Proving Temple's hypothesis for ¹Σg⁺, ³Σu⁺ and ¹Σu⁺ in Li₂H₂⁶⁺ (line with spacings R, 3R/2 and R, R = 1.25 bohr)

Two electrons move in the continuum around fixed nuclei: Li(1), H(1), H(2) and Li(2) lie on a line in that order, with spacings R, 3R/2 and R, where R = 1.25. In atomic units Ĥ = h₁ + h₂ + 1/r₁₂, with h = −∇²/2 − 3/r_Li(1) − 1/r_H(1) − 1/r_H(2) − 3/r_Li(2). Energies omit the nuclear repulsion, 2·3/1.25 + 1/1.875 + 2·3/3.125 + 9/4.375 ≈ 9.310. The point group is D∞h, of whose rotations about the z axis only multiples of 45° are used to sort the states. In each of the sectors ¹Σg⁺ (totally symmetric), ³Σu⁺ (transforming like z) and ¹Σu⁺, the levels are E₀ ≤ E₁ ≤ …, with each multiplet counted once. How much repulsion must a bound on E₁ keep for Temple's inequality to bound E₀?

Bounds are rounded outwards (lower ones and ρ down, upper ones up). Gaps and widths come from the printed numbers, and the gaps are rounded up.

For a normalized ψ of K symmetrized correlated Gaussians, λ = ⟨Ĥ⟩ is an upper bound and r = (Ĥ − λ)ψ is the residual. If λ < ρ ≤ E₁, then (Ĥ − E₀)(Ĥ − ρ) ≥ 0, which gives Temple's E₀ ≥ λ − ‖r‖²/(ρ − λ). Even with half its kinetic energy, h is certified to stay above −14. So with T the electrons' kinetic energy and any s > 0, Ĥ + c ≥ (T + s)/2 for c = 28 + s/2. Dividing the product by Ĥ + c discounts the residual's short wavelengths, and gives the weighted bound E₀ ≥ λ − μ(ρ + c)/(ρ − λ) for a certified μ ≥ 2⟨r|(T + s)⁻¹|r⟩. Both norms are rounded up far enough to cover the rounding of λ.

The states of h below −1.87 are counted by the eigenvalues above 1 of its Birman–Schwinger kernel. Expanding that in 1540 Sturmians, with a bound on the rest, shows that eigenvalue number 17 is at most 0.978, so there are only 16: 5×σg + 3×σu + 2×πu + πg + δg. Gaussian orbitals |i⟩ approximate those, and 2×σu + πu + πg + 2×σg more, marked °, allow for correlation. Bounds on their residuals prove h ≥ Σ eᵢ|i⟩⟨i| − 1.87(1 − P), where P projects on all 24. These are the main ones used below, with their radius about the centre of charge, their mean inverse distance from each kind of centre (which shows where they sit) and their e:

orbital | √⟨r²⟩ | ⟨1/r_Li(1)⟩ | ⟨1/r_H(1)⟩ | e
1σg | 2.21 | 1.60 | 0.59 | −6.334
1σu | 2.21 | 1.60 | 0.59 | −6.333
2σg | 1.36 | 0.57 | 1.00 | −3.878
2σu | 1.64 | 0.66 | 1.01 | −3.405
3σg | 3.0 | 0.49 | 0.44 | −2.465
3σu | 3.1 | 0.52 | 0.38 | −2.403
5σg | 2.7 | 0.48 | 0.51 | −1.992
4σu° | 2.2 | 1.01 | 0.79 | −1.562
5σu° | 3.0 | 0.97 | 0.49 | −0.961

Without repulsion a configuration has its bare energy, the sum of its e. A state with an electron outside P is only known to lie above −6.334 − 1.87 = −8.204, a ceiling on every bound from these orbitals. Bazley's projection restores part of the repulsion: by Cauchy–Schwarz, 1/r₁₂ is at least the operator that is (Q r₁₂ Q)⁻¹ on a set Q of configurations and 0 elsewhere, so that replacement lowers every level. A bound is set either by an eigenvalue of the matrix inside Q or by something left outside. Q starts from the lowest two configurations. Each later step adds the lowest one outside if that holds the bound down, and otherwise the one that gains most at that step. The first few give a certificate: with their bare energies D on a diagonal and a rounded matrix M ≥ Q r₁₂ Q, completing squares in D + M⁻¹ − x leaves as many negative ones as there are eigenvalues below x. That is done with the exact M⁻¹ and shown rounded, without terms under 0.0005, and rounding M and x can leave it a little below the table's row for the same configurations. The conclusions use each table's last row, and not these short certificates. Each table also shows how far below λ the two bounds on E₀ fall with that ρ, rounded up.

¹Σg⁺ has 7·8/2 (σg⊗σg) + 5·6/2 (σu⊗σu) + 3·4/2 (πu⊗πu) + 2·3/2 (πg⊗πg) + 1·2/2 (δg⊗δg) = 53 configurations. With K = 128 (12 s), λ = −12.4292054, ‖r‖² = 0.391, s = 5, c = 30.5 and μ = 1.06×10⁻⁶.

added to Q | its bare energy | ρ set by | ρ | ρ − λ | Temple gap | weighted gap
nothing |  | (1σu)² | −12.666 | −0.2367946 | no bound | no bound
(1σg)² | −6.334 − 6.334 = −12.668 | Q's matrix | −12.272 | 0.1572054 | 2.49 | 0.0001230
(1σu)² | −6.333 − 6.333 = −12.666 | Q's matrix | −11.316 | 1.1132054 | 0.352 | 0.0000183
1σg 2σg | −6.334 − 3.878 = −10.212 | Q's matrix | −11.307 | 1.1222054 | 0.349 | 0.0000182
1σu 2σu | −6.333 − 3.405 = −9.738 | Q's matrix | −11.293 | 1.1362054 | 0.345 | 0.0000180
1σu 3σu | −6.333 − 2.403 = −8.736 | Q's matrix | −11.284 | 1.1452054 | 0.342 | 0.0000178
1σg 3σg | −6.334 − 2.465 = −8.799 | Q's matrix | −11.271 | 1.1582054 | 0.338 | 0.0000176
all 53 |  | Q's matrix | −11.144 | 1.2852054 | 0.305 | 0.0000160

In this order it takes one configuration to lift ρ above λ. For the first three, with x = −11.335:

rows of M | rows of M⁻¹, to four decimals | diagonal of D + M⁻¹ − x
2.53  −1.78  0.08 | 0.7824  0.5518  0.0340 | −0.5506
−1.78  2.54  −0.26 | 0.5518  0.7873  0.0675 | −0.5437
0.08  −0.26  2.38 | 0.0340  0.0675  0.4264 | 1.5494

The quadratic form is about 1.549(v₃ + 0.022v₁ + 0.044v₂)² − 0.551(v₁ − 0.998v₂)² + 0.0025v₂². Outside Q nothing is below 1σu 2σu at −9.738, so E₁ ≥ −11.335, against the table's −11.307.

³Σu⁺ has 7·5 (σg⊗σu) + 3·2 (πu⊗πg) = 41 configurations. With K = 128 (12 s), λ = −12.42920351, ‖r‖² = 0.390, s = 10, c = 33 and μ = 7.51×10⁻⁷.

added to Q | its bare energy | ρ set by | ρ | ρ − λ | Temple gap | weighted gap
nothing |  | 1σu 2σg | −10.211 | 2.21820351 | 0.176 | 0.00000772
1σg 1σu | −6.334 − 6.333 = −12.667 | 1σu 2σg | −10.211 | 2.21820351 | 0.176 | 0.00000772
1σu 2σg | −6.333 − 3.878 = −10.211 | Q's matrix | −9.796 | 2.63320351 | 0.149 | 0.00000662
1σg 2σu | −6.334 − 3.405 = −9.739 | Q's matrix | −9.791 | 2.63820351 | 0.148 | 0.00000661
2σg 2σu | −3.878 − 3.405 = −7.283 | Q's matrix | −9.787 | 2.64220351 | 0.148 | 0.00000660
2σg 3σu | −3.878 − 2.403 = −6.281 | Q's matrix | −9.786 | 2.64320351 | 0.148 | 0.00000660
2σg 5σu° | −3.878 − 0.961 = −4.839 | Q's matrix | −9.785 | 2.64420351 | 0.148 | 0.00000660
all 41 |  | Q's matrix | −9.781 | 2.64820351 | 0.148 | 0.00000659

Dropping the repulsion already gives ρ > λ. For the first three, with x = −9.792:

rows of M | rows of M⁻¹, to four decimals | diagonal of D + M⁻¹ − x
4.32  −0.24  0.26 | 0.2335  0.0164  −0.0187 | −2.6415
−0.24  2.43  −0.86 | 0.0164  0.4700  0.1606 | 0.0510
0.26  −0.86  2.49 | −0.0187  0.1606  0.4590 | 0.5120

The quadratic form is about −2.641(v₁ − 0.006v₂ + 0.007v₃)² + 0.512(v₃ + 0.313v₂)² + 0.0008v₂². Outside Q nothing is below 1σu 3σg at −8.798, so E₁ ≥ −9.792, against the table's −9.791.

¹Σu⁺ has 7·5 (σg⊗σu) + 3·2 (πu⊗πg) = 41 configurations. With K = 256 (43 s), λ = −10.9768351, ‖r‖² = 0.292, s = 10, c = 33 and μ = 1.03×10⁻⁶.

added to Q | its bare energy | ρ set by | ρ | ρ − λ | Temple gap | weighted gap
nothing |  | 1σu 2σg | −10.211 | 0.7658351 | 0.382 | 0.0000307
1σg 1σu | −6.334 − 6.333 = −12.667 | 1σu 2σg | −10.211 | 0.7658351 | 0.382 | 0.0000307
1σu 2σg | −6.333 − 3.878 = −10.211 | Q's matrix | −9.782 | 1.1948351 | 0.245 | 0.0000201
1σg 2σu | −6.334 − 3.405 = −9.739 | Q's matrix | −9.776 | 1.2008351 | 0.244 | 0.0000200
1σu 5σg | −6.333 − 1.992 = −8.325 | Q's matrix | −9.775 | 1.2018351 | 0.243 | 0.0000200
2σg 2σu | −3.878 − 3.405 = −7.283 | Q's matrix | −9.774 | 1.2028351 | 0.243 | 0.0000199
1σg 4σu° | −6.334 − 1.562 = −7.896 | Q's matrix | −9.773 | 1.2038351 | 0.243 | 0.0000199
all 41 |  | Q's matrix | −9.768 | 1.2088351 | 0.242 | 0.0000198

Dropping the repulsion already gives ρ > λ. For the first three, with x = −9.777:

rows of M | rows of M⁻¹, to four decimals | diagonal of D + M⁻¹ − x
0.741  −0.127  −0.112 | 1.3859  0.1163  0.1088 | −1.5041
−0.127  2.369  −0.915 | 0.1163  0.5046  0.1975 | 0.0706
−0.112  −0.915  2.404 | 0.1088  0.1975  0.4962 | 0.5342

The quadratic form is about −1.504(v₁ − 0.077v₂ − 0.072v₃)² + 0.542(v₃ + 0.380v₂)² + 0.0014v₂². Outside Q nothing is below 1σu 3σg at −8.798, so E₁ ≥ −9.777, against the table's −9.776.

Below, E₀ is enclosed by λ and the smallest gap. Separate Ritz calculations bound E₁ from above. The width of E₀'s enclosure is given relative to the ionization energy (the ion's ground energy, from a separate trial function, less this level's upper bound: −6.333 + 12.429 = 6.096 for ¹Σg⁺, −6.333 + 12.429 = 6.096 for ³Σu⁺, −6.333 + 10.976 = 4.643 for ¹Σu⁺).

sector | leading configurations of E₀ → E₁ (uncertified) | E₀ | width | E₁ | E₁ − E₀
¹Σg⁺ | (1σg)² (50%) → (1σu)² (48%) | [−12.4292214, −12.4292054] | 0.00026% | [−11.144, −10.976] | [1.285, 1.454]
³Σu⁺ | 1σg 1σu (over 99%) → 1σu 2σg (89%) | [−12.42921010, −12.42920351] | 0.00011% | [−9.781, −9.773] | [2.648, 2.657]
¹Σu⁺ | 1σg 1σu (95%) → 1σu 2σg (82%) | [−10.9768549, −10.9768351] | 0.00043% | [−9.768, −9.753] | [1.208, 1.224]

The second Ritz value of ψ's Gaussians, −10.875 in ¹Σg⁺, −9.753 in ³Σu⁺ and −9.749 in ¹Σu⁺, is above E₁ and would be a false ρ. The lowest triplet is ³Σu⁺, as the same methods give ³Σg⁺ ≥ −9.785, ³Πu ≥ −8.888, ³Πg ≥ −8.886 and at least −8.204 in every other sector.